Barta bounds for the 1sσ level of ClH¹⁷⁺ at R = 0.3

An electron in ℝ³ has H = −½Δ − 17/r_A − 1/r_B in atomic units, with A and B fixed 0.3 apart. With ξ = (r_A+r_B)/0.3 and η = (r_B−r_A)/0.3, 1sσ is f(ξ)g(η), where f has no node and g has no node. We enclose its energy E without any integral.

Bounds are rounded outwards (lower ones down, upper ones up). Gaps come from the printed bounds.

The atomic ψ = exp(−17r_A) has Hψ/ψ = −289/2 − 1/r_B, which has no floor. With both cusps, exp(−17r_A − r_B) has Hψ/ψ = −145 − 17cos θ, where AB subtends θ at the electron, so −162 ≤ E ≤ −128.

For E = −(200/9)p², 2r_Ar_B(H−E) acts on fg as the sum of
X = −(ξ²−1)∂² − 2ξ∂ + p²(ξ²−1) − 5.4ξ and Y = −(1−η²)∂² + 2η∂ + p²(1−η²) − 4.8η.
X's lowest eigenvalue α and Y's lowest β grow with p and cancel at 1sσ, so α + β ≥ 0 at some p proves E ≥ −(200/9)p². By Barta's inequality they lie within the ranges of Xf/f and Yg/g for positive trial functions.

From below, take p = 2.595, t = (ξ−1)/(ξ+1) in [0,1), and f = (ξ+1)^(0.05) e^(−2.595ξ). Then Xf/f has the term (5.19×1.05 − 5.4)ξ ≥ 0.0495, and the rest is −0.3095 − 0.0025t, which runs from −0.3095 at t = 0 to −0.3120 at 1. Adding the ξ term's 0.0495, α ≥ −0.263.
Put g = exp(∫v dη) with v = 2.41 + 0.15η. Then Yg/g = 6.7340 − 4.8η − 6.7340η² − (1−η²)(5.9581 + 0.723η + 0.0225η²) + 2η(2.41 + 0.15η)
= 0.7759 − 0.703η − 0.4984η² + 0.723η³ + 0.0225η⁴,
whose turning and end values are 0.2800 at η = −1, 0.9319 at −0.39, 0.2731 at 0.82 and 0.3200 at 1. So β ≥ 0.273, α + β ≥ 0.01, and E ≥ −(200/9)(2.595)² ≥ −149.7. Here and below, coefficients are shown rounded, but each step and value uses the exact ones.

From above, take p = 2.575, and f = (ξ+1)^(0.04) e^(−2.575ξ). Then Xf/f has the term (5.15×1.04 − 5.4)ξ ≤ −0.044, and the rest is −0.246 − 0.0016t, which runs from −0.2460 at t = 0 to −0.2476 at 1. Adding the ξ term's −0.044, α ≤ −0.290.
Put g = exp(∫v dη) with v = 2.52 + 0.02η. Then Yg/g = 6.6306 − 4.8η − 6.6306η² − (1−η²)(6.3704 + 0.1008η + 0.0004η²) + 2η(2.52 + 0.02η)
= 0.2602 + 0.1392η − 0.2206η² + 0.1008η³ + 0.0004η⁴,
whose turning and end values are −0.2000 at η = −1, 0.2874 at 0.46, 0.2800 at 0.99 and 0.2800 at 1. So β ≤ 0.288, α + β ≤ −0.002, and E ≤ −(200/9)(2.575)² ≤ −147.34.

At p = 2.595, β's floor 0.273 becomes −4.50 without the coefficient 2.41 and −0.02 without the coefficient 0.15. Without (ξ+1)^(0.05), Xf/f would fall like −0.21ξ and give no bound.

Tuning p and the polynomials in the two exponents, of the listed degrees in t and η, gives these bounds on E. It starts from a fit to the finite-difference results below. The slack is how far the floors lie under α and β at the true p.
degrees | lower | upper | gap/(−E) | slack under α, β | time
0, 0 | −552 | −25 | 356% | 0.002, 5 | 2 ms
0, 1 | −163 | −147 | 11% | 0.002, 0.3 | 20 ms
1, 2 | −149.0 | −147.7 | 0.88% | 1×10⁻⁵, 0.04 | 50 ms
1, 3 | −148.01 | −147.82 | 0.13% | 1×10⁻⁵, 0.006 | 50 ms
2, 4 | −147.866 | −147.832 | 0.023% | <10⁻⁶, 0.001 | 60 ms
3, 6 | −147.8379 | −147.8355 | 0.0016% | <10⁻⁶, 5×10⁻⁵ | 90 ms
4, 8 | −147.83649 | −147.83632 | 0.00011% | <10⁻⁶, 2×10⁻⁶ | 0.1 s

Finite differences, uncertified, give E ≈ −147.836 and α = −β ≈ −0.2884. At degree 2, the best Yg/g touches its floor at −1.00 (weight 0.08) and 0.84 (weight 0.92), the weights being the Lagrange multipliers of the search for the highest floor. As a distribution these have ⟨η⟩ = 0.69 and ⟨η²⟩ = 0.73, against the true 0.80 and 0.68.